Bazley's bounds for two electrons on a sphere around a magnetic monopole

Two electrons on a sphere that is pierced evenly by three flux quanta have H = ½(π₁² + π₂²) + V, with V = 1/r along the chord r, for unit radius. For a radius of 1 bohr the energy is E hartree. The π are kinetic momenta, every Landau level is kept, and there is no Zeeman term. E is the second level with total angular momentum 0, whose states are spatially antisymmetric.

Bounds are rounded outwards (lower ones down, upper ones up). Gaps come from the printed numbers.

Write the state as f(r) times the free state in the lowest Landau level. On f, H = 3/2 + K + V, and means ⟨…⟩ have the weight r⁷ on [0, 2]. Here Krᵏ = ¼k(k + 8) rᵏ − k(k + 6) rᵏ⁻², so Kr² = −16 + 5r² and Kr⁴ = −40r² + 12r⁴. ⟨Krᵏ⟩ = 0 and ⟨r⟩ = 16/9 give ⟨r⁻¹⟩ = 4/7, ⟨r²⟩ = 16/5, ⟨r³⟩ = 64/11, ⟨r⁴⟩ = 32/3, ⟨r⁵⟩ = 256/13, ⟨r⁶⟩ = 256/7, ⟨r⁷⟩ = 1024/15, ⟨r⁸⟩ = 128 and ⟨r⁹⟩ = 4096/17.

K has eigenfunctions f₀ = 1, f₁ = 1 − (5/16)r² and f₂ = 1 − (3/4)r² + (21/160)r⁴, at 0, 5 and 12, and ⟨f₁²⟩ = ⟨1 − (5/8)r² + (25/256)r⁴⟩ = 1 − 2 + 25/24 = 1/24 and ⟨f₂²⟩ = ⟨1 − (3/2)r² + (33/40)r⁴ − (63/320)r⁶ + (441/25600)r⁸⟩ = 1 − 24/5 + 44/5 − 36/5 + 441/200 = 1/200. If P projects on the first n, Schwarz's inequality gives Bazley's V ≥ P(PV⁻¹P)⁻¹P. K plus this smaller operator is an n × n matrix with all other levels untouched, so its levels are lower bounds. V⁻¹ = r needs
⟨f₀|r|f₀⟩ = ⟨r⟩ = 16/9
⟨f₀|r|f₁⟩ = ⟨r − (5/16)r³⟩ = 16/9 − 20/11 = −4/99
⟨f₁|r|f₁⟩ = ⟨r − (5/8)r³ + (25/256)r⁵⟩ = 16/9 − 40/11 + 25/13 = 83/1287
⟨f₀|r|f₂⟩ = ⟨r − (3/4)r³ + (21/160)r⁵⟩ = 16/9 − 48/11 + 168/65 = −8/6435
⟨f₁|r|f₂⟩ = ⟨r − (17/16)r³ + (117/320)r⁵ − (21/512)r⁷⟩ = 16/9 − 68/11 + 36/5 − 14/5 = −2/495
⟨f₂|r|f₂⟩ = ⟨r − (3/2)r³ + (33/40)r⁵ − (63/320)r⁷ + (441/25600)r⁹⟩ = 16/9 − 96/11 + 1056/65 − 336/25 + 1764/425 = 3964/546975.
Normalized, V⁻¹ ≈ [[1.778, −0.1979, −0.01758], [−0.1979, 1.548, −0.2799], [−0.01758, −0.2799, 1.449]], which is inverted before rounding.
For n = 2, inverting and adding K gives [[0.571, 0.073], [0.073, 5.655]], with second eigenvalue 3.113 + √(2.542² + 0.073²) ≈ 5.656 < 12, so E − 3/2 ≥ 5.656.
For n = 3, inverting and adding K gives [[0.571, 0.077, 0.022], [0.077, 5.680, 0.132], [0.022, 0.132, 12.716]], with second eigenvalue 5.679 < 21, so E − 3/2 ≥ 5.678.

From above, ⟨1/r − (5/16)r⟩ = 4/7 − 5/9 = 1/63 and ⟨1/r − (5/8)r + (25/256)r³⟩ = 4/7 − 10/9 + 25/44 = 79/2772 give the Ritz matrix [[0.571, 0.078], [0.078, 5.684]], with second eigenvalue 3.1275 + √(2.5565² + 0.078²) ≈ 5.685. Here are the bounds on E − 3/2, with gaps relative to V's shift of this level, about 0.682.
n | lower | upper | gap
2 | 5.656 | 5.686 | 4.4%
3 | 5.6785 | 5.6822 | 0.54%
4 | 5.68113 | 5.68193 | 0.12%
8 | 5.681881 | 5.681898 | 0.0025%
16 | 5.68189710 | 5.68189734 | 3.5×10⁻⁵%
32 | 5.6818973257 | 5.6818973282 | 3.7×10⁻⁷%
Even functions miss the cusp f′(0)/f(0) = 1/7. Inner projections and Rayleigh–Ritz on 6 powers of r, odd ones included (20 ms), give 5.68189732795 ≤ E − 3/2 ≤ 5.68189732818. Altogether 7.18189732795 ≤ E ≤ 7.18189732818.